A massless particle in a power-law potential: local-energy bounds for a nonlocal operator

In the continuum in three dimensions (ħ = c = 1), H = |p| + V(r), where |p| = √(−∇²) and V = r^(1/8). Bound the lowest level E for ℓ = 0, ℓ = 1 and ℓ = 3. Gaps are relative to the kinetic energy.

Bounds are rounded outwards (lower ones down, upper ones up). Gaps come from the printed numbers.

Dividing out r^ℓ turns each sector into the radial problem in D = 3 + 2ℓ dimensions. The kernel of |p| is negative off the diagonal, so Barta's inequality survives: E ≥ inf L, with L = V + (|p|ψ)/ψ, for any positive ψ. Take ψ = z^h Q(z), with z = a²/(a² + r²), h = (D + 1)/2 and a polynomial Q. Since z^h is the Poisson kernel, |p| acts on it by a derivative in a, and further derivatives give |p|z^(h+j) = z^h Tⱼ(z)/a, with T₀ = 2hz − 1 and Tⱼ₊₁ = Tⱼ + [Tⱼ/2 − (1 − z)(hTⱼ + zTⱼ′)]/(h + j). For each number of terms, a is chosen anew and linear programs choose Q, which is rounded to integers, and interval arithmetic proves each infimum. The tables show L at a few radii, the Ritz upper bound from the same functions, and the gap between the two bounds.

For ℓ = 0, D = 3, and the recursion starts with T₀ = −1 + 4z, T₁ = −1/4 − 2z + 6z², T₂ = −1/8 − z/2 − 3z² + 8z³ and T₃ = −5/64 − z/4 − 3z²/4 − 4z³ + 10z⁴.
- a = 4 and Q = 1 give L = V + (−1 + 4z)/4 ≥ 0.75, tightest at r = 0. This ψ has ⟨|p|⟩ = 3/8 and ⟨V⟩ ≈ 1.14383.
- a = 4 and Q = 1 + 3z give L = V + (−7 − 8z + 72z²)/(16Q) ≥ 0.89, tightest at r = 0.
- a = 4 and Q = 8 − 20z + 15z² give L = V + (−39 + 516z − 1320z² + 960z³)/(32Q) ≥ 1.19, tightest at r ≈ 0 and 3.0.
- a = 4 and Q = 2 + z − 10z² + 9z³ give L = V + (−109 + 560z + 1872z² − 7424z³ + 5760z⁴)/(256Q) ≥ 1.27, tightest at r ≈ 0, 2.7 and 15.
- a = 4 and Q = 17 − 76z + 151z² − 120z³ + 3z⁴ + 29z⁵ give L ≥ 1.386, tightest at r ≈ 4.8 and 16.
terms | L(1.5) | L(4) | L(8) | L(20) | L(40) | lower | upper | gap | lower bound's time
1 | 1.679 | 1.439 | 1.247 | 1.243 | 1.346 | 0.75 | 1.5189 | 484% | 5 ms
2 | 1.764 | 1.364 | 1.073 | 1.051 | 1.157 | 0.89 | 1.4642 | 361% | 0.1 s
3 | 1.768 | 1.350 | 1.426 | 1.364 | 1.450 | 1.19 | 1.4427 | 159% | 0.2 s
4 | 1.740 | 1.436 | 1.355 | 1.290 | 1.385 | 1.27 | 1.4355 | 104% | 0.2 s
6 | 1.550 | 1.408 | 1.427 | 1.395 | 1.475 | 1.386 | 1.4318 | 29% | 0.3 s
With up to eight terms Ritz reaches 1.4316, which leaves a gap of 29% of the kinetic energy, itself about 0.159.

For ℓ = 1, D = 5, and the recursion starts with T₀ = −1 + 6z, T₁ = −1/6 − 2z + 8z², T₂ = −1/16 − 3z/8 − 3z² + 10z³ and T₃ = −1/32 − 3z/20 − 3z²/5 − 4z³ + 12z⁴.
- a = 6 and Q = 1 give L = V + (−1 + 6z)/6 ≥ 0.83, tightest at r = 0. This ψ has ⟨|p|⟩ = 5/12 and ⟨V⟩ ≈ 1.2221.
- a = 6 and Q = 1 + 12z give L = V + (−1 − 6z + 32z²)/(2Q) ≥ 0.96, tightest at r = 0.
- a = 6 and Q = 8 − 21z + 15z² give L = V + (−29 + 450z − 1136z² + 800z³)/(32Q) ≥ 1.32, tightest at r ≈ 0 and 4.2.
- a = 6 and Q = 3 + z − 16z² + 14z³ give L = V + (−625 + 4776z + 11424z² − 51840z³ + 40320z⁴)/(1440Q) ≥ 1.4, tightest at r ≈ 0, 3.9 and 21.
- a = 6 and Q = 55 − 352z + 968z² − 1316z³ + 849z⁴ − 197z⁵ give L ≥ 1.502, tightest at r ≈ 0, 7.5 and 24.
terms | L(2.5) | L(8) | L(15) | L(30) | L(80) | lower | upper | gap | lower bound's time
1 | 1.807 | 1.490 | 1.374 | 1.402 | 1.568 | 0.83 | 1.6388 | 473% | 5 ms
2 | 1.884 | 1.390 | 1.173 | 1.125 | 1.246 | 0.96 | 1.5801 | 363% | 0.1 s
3 | 1.891 | 1.600 | 1.481 | 1.472 | 1.624 | 1.32 | 1.5553 | 138% | 0.2 s
4 | 1.836 | 1.595 | 1.434 | 1.431 | 1.591 | 1.4 | 1.5445 | 85% | 0.2 s
6 | 1.780 | 1.506 | 1.531 | 1.512 | 1.652 | 1.502 | 1.5377 | 21% | 0.7 s
With up to eight terms Ritz reaches 1.5368, which leaves a gap of 20% of the kinetic energy, itself about 0.171.

For ℓ = 3, D = 9, and the recursion starts with T₀ = −1 + 10z, T₁ = −1/10 − 2z + 12z², T₂ = −1/40 − z/4 − 3z² + 14z³ and T₃ = −1/112 − z/14 − 3z²/7 − 4z³ + 16z⁴.
- a = 12 and Q = 1 give L = V + (−1 + 10z)/12 ≥ 0.75, tightest at r = 0. This ψ has ⟨|p|⟩ = 3/8 and ⟨V⟩ ≈ 1.34662.
- a = 12 and Q = 14 − 34z + 21z² give L = V + (−89 + 1622z − 3768z² + 2352z³)/(96Q) ≥ 1.21, tightest at r ≈ 0 and 6.5.
- a = 12 and Q = 1 + 176z − 1218z² + 3122z³ − 3416z⁴ + 1347z⁵ give L ≥ 1.5, tightest at r = 0.
- With two or four terms the search removed under 15% of the error, so no bound is listed.
terms | L(4) | L(12) | L(25) | L(60) | L(120) | lower | upper | gap | lower bound's time
1 | 1.856 | 1.698 | 1.568 | 1.617 | 1.744 | 0.75 | 1.7217 | 528% | 7 ms
3 | 2.036 | 1.707 | 1.617 | 1.642 | 1.763 | 1.21 | 1.6680 | 249% | 0.3 s
6 | 1.866 | 1.649 | 1.639 | 1.578 | 1.607 | 1.5 | 1.6563 | 85% | 1.5 s
With up to eight terms Ritz reaches 1.6559, which leaves a gap of 85% of the kinetic energy, itself about 0.184.

The step from ℓ = 0 to ℓ = 1 is between 0.070 and 0.151.